Two qubits with YY coupling, and two modes with bond and longitudinal coupling

With Pauli matrices X, Y, Z and untruncated oscillators a and b, in units of a's quantum,
H = 0.5(Z₁ + Z₂) + 0.5Y₁Y₂ + a†a + 0.5b†b + 0.3Y₁Y₂(a + a†) + 0.4Z₁(b + b†).
Bound the ground energy E from below, by sums of squares and by constraints on the ground state's moments.

Bounds are rounded outwards (lower ones down, upper ones up). Gaps and percentages come from the printed numbers, unless stated otherwise.

H is real and commutes with Z₁Z₂. A Ritz state with up to 10 quanta gives E ≤ −1.42809510, which is S ≈ 0.310 below the uncoupled level at −1.118. Dropping the squares A†A with A = 0.3Y₁Y₂ + a and 0.5A†A with A = 0.8Z₁ + b leaves −0.41 + 0.5(Z₁ + Z₂) + 0.5Y₁Y₂, so E ≥ −1.5281, a gap of 0.32 S.

Any other squares A†A may be dropped too, if what remains acts on the qubits alone. Letting A combine a, a†, b, b† and qubit operators of the same symmetry gives −1.4368, closing 91% of that gap. Further terms in A, the best pair first, with the runners-up in brackets:
X₁X₂b and X₁X₂b†: −1.4308, 97% closed (in their place, the pair with Y₁Y₂b would reach about −1.4308 and that with iX₁Y₂a −1.4308).
iX₁Y₂b and iX₁Y₂b†: −1.42841, 99.7% closed (in their place, the pair with iY₁X₂b would reach about −1.42841 and that with iX₁Y₂a −1.42995).

Pruned and rounded, such a certificate is H = R + Σ Qᵢⱼvᵢ†vⱼ, with Q positive semidefinite and given by its lower triangle:
v = (Z₂, iX₁Y₂, iY₁X₂, Y₁Y₂, a, a†, X₁X₂b, X₁X₂b†, iX₁Y₂b, iX₁Y₂b†),
Q = [0.085; −0.073, 0.131; −0.177, 0.085, 0.551; −0.144, 0.205, 0.256, 0.405; 0.035, 0.029, 0.074, 0.237, 0.984; −0.035, 0.029, 0.074, 0.063, 0, 0.016; 0.059, 0.052, −0.249, 0.001, 0.024, −0.026, 0.21; 0.059, −0.052, −0.122, −0.101, 0.026, −0.024, 0.039, 0.042; 0.056, −0.049, −0.219, −0.068, 0.023, −0.019, 0.039, 0.039, 0.21; −0.056, 0.049, 0.119, 0.097, −0.019, 0.023, −0.039, −0.039, −0.039, 0.038].
Expanding reproduces H's terms with oscillators, for example:
Z₁b: 0.249 + 0.122 − 0.068 + 0.097 = 0.4
Y₁Y₂a: 0.237 + 0.063 = 0.3
a†a: 0.984 + 0.016 = 1
b†b: 0.21 + 0.042 + 0.21 + 0.038 = 0.5
b: −0.049 + 0.049 = 0
Z₂a: 0.035 − 0.035 = 0
Z₂b: −0.052 + 0.052 = 0
iX₁Y₂a: −0.029 + 0.029 = 0
iY₁X₂a: −0.074 + 0.074 = 0
X₁X₂b: 0.056 − 0.056 = 0
What remains is R = −1.268 + 0.09(Z₁ − Z₂) + 0.146(X₁X₂ + Y₁Y₂) − 0.17Z₁Z₂, whose lowest eigenvalue gives E ≥ −1.442. This short version closes 86% of the first gap.

Allowing every A that is linear in the oscillators is the same as minimizing ⟨H⟩ over moments of degree 2 with all ⟨A†A⟩ ≥ 0, and gives −1.428126. An eigenstate also has ⟨[H, O]⟩ = 0, which that optimum violates. Of the most violated cases, these four gain most, with shares from unrounded bounds:
[H, X₁X₂b] = 0.4iY₁X₂ − 0.5X₁X₂b + i(X₁Y₂b + Y₁X₂b) + 0.8i(Y₁X₂b² + Y₁X₂b†b) has the mean −0.0029. Imposed alone, it closes 6.6% of what is left.
[H, Y₁Y₂b] = −0.4iX₁Y₂ − i(X₁Y₂b + Y₁X₂b) − 0.5Y₁Y₂b − 0.8i(X₁Y₂b² + X₁Y₂b†b) has the mean 0.0029. Imposed alone, it closes 6.6% of what is left.
[H, Z₂b] = −0.4Z₁Z₂ − 0.5Z₂b + iY₁X₂b + 0.6i(Y₁X₂ab + Y₁X₂a†b) has the mean −8.3e-4. Imposed alone, it closes 2.3% of what is left.
[H, Z₁b] = −0.4 − 0.5Z₁b + iX₁Y₂b + 0.6i(X₁Y₂ab + X₁Y₂a†b) has the mean −8.3e-4. Imposed alone, it closes 2.3% of what is left.
A ground state has ⟨O†[H, O]⟩ ≥ 0 as well, since O cannot lower its energy. The cases that limit the fourth moments are
O = a²: ⟨0.6Y₁Y₂a†²a + 2a†²a²⟩ ≤ 0.
O = ab: ⟨0.4Z₁a†b†a + 0.3Y₁Y₂a†b†b + 1.5a†b†ab⟩ ≤ 0.
O = b²: ⟨0.8Z₁b†²b + b†²b²⟩ ≤ 0.

In the table O runs over the products whose commutator fits the degree, and ⟨Oᵢ†[H, Oⱼ]⟩ is a positive matrix.
constraints | moments | lower bound | gap/S | time
degree 2: squares | 65 | −1.428126 | 1.0e-4 | 20 ms
and [H, O] | 65 | −1.428112 | 5.5e-5 | 20 ms
and O†[H, O] | 65 | −1.428112 | 5.5e-5 | 60 ms
degree 4: squares alone | 291 | −1.428126 | 1.0e-4 | 0.2 s
and O†[H, O] for O = a², ab, b² | 291 | −1.4280962 | 3.5e-6 | 0.3 s
and [H, O] | 291 | −1.42809560 | 1.6e-6 | 0.3 s
and O†[H, O] | 291 | −1.42809513* | 9.7e-8 | 0.8 s
*Proved, but the solver was too inaccurate to tell whether these constraints give more.
Squares of degree 4 alone gain nothing, as their quartic terms cannot cancel. The solver's residuals are bounded with the ground state's ‖aᵏψ‖ ≤ 0.3ᵏ and ‖bᵏψ‖ ≤ 0.8ᵏ, which follow from taking those powers for O. Maximizing ⟨H⟩ under the last row's constraints gives E ≤ −1.4280950 with no trial state.

With ⟨H⟩ held below the Ritz bound, the sixth row encloses these moments of the equal mixture of ground states:
moment | first row's optimum (uncertified) | proved
⟨Z₁⟩ | −0.929 | [−0.9287, −0.9286]
⟨Z₂⟩ | −0.929 | [−0.9287, −0.9286]
⟨Y₁Y₂⟩ | −0.336 | [−0.3360, −0.3359]
⟨Z₁b⟩ | −0.706 | [−0.7059, −0.7058]
⟨Y₁Y₂a⟩ | −0.099 | [−0.0988, −0.0987]
⟨a²⟩ | 0.030 | [0.0296, 0.0297]
⟨a†a⟩ | 0.015 | [0.0153, 0.0154]
⟨b†b⟩ | 0.554 | [0.5540, 0.5541]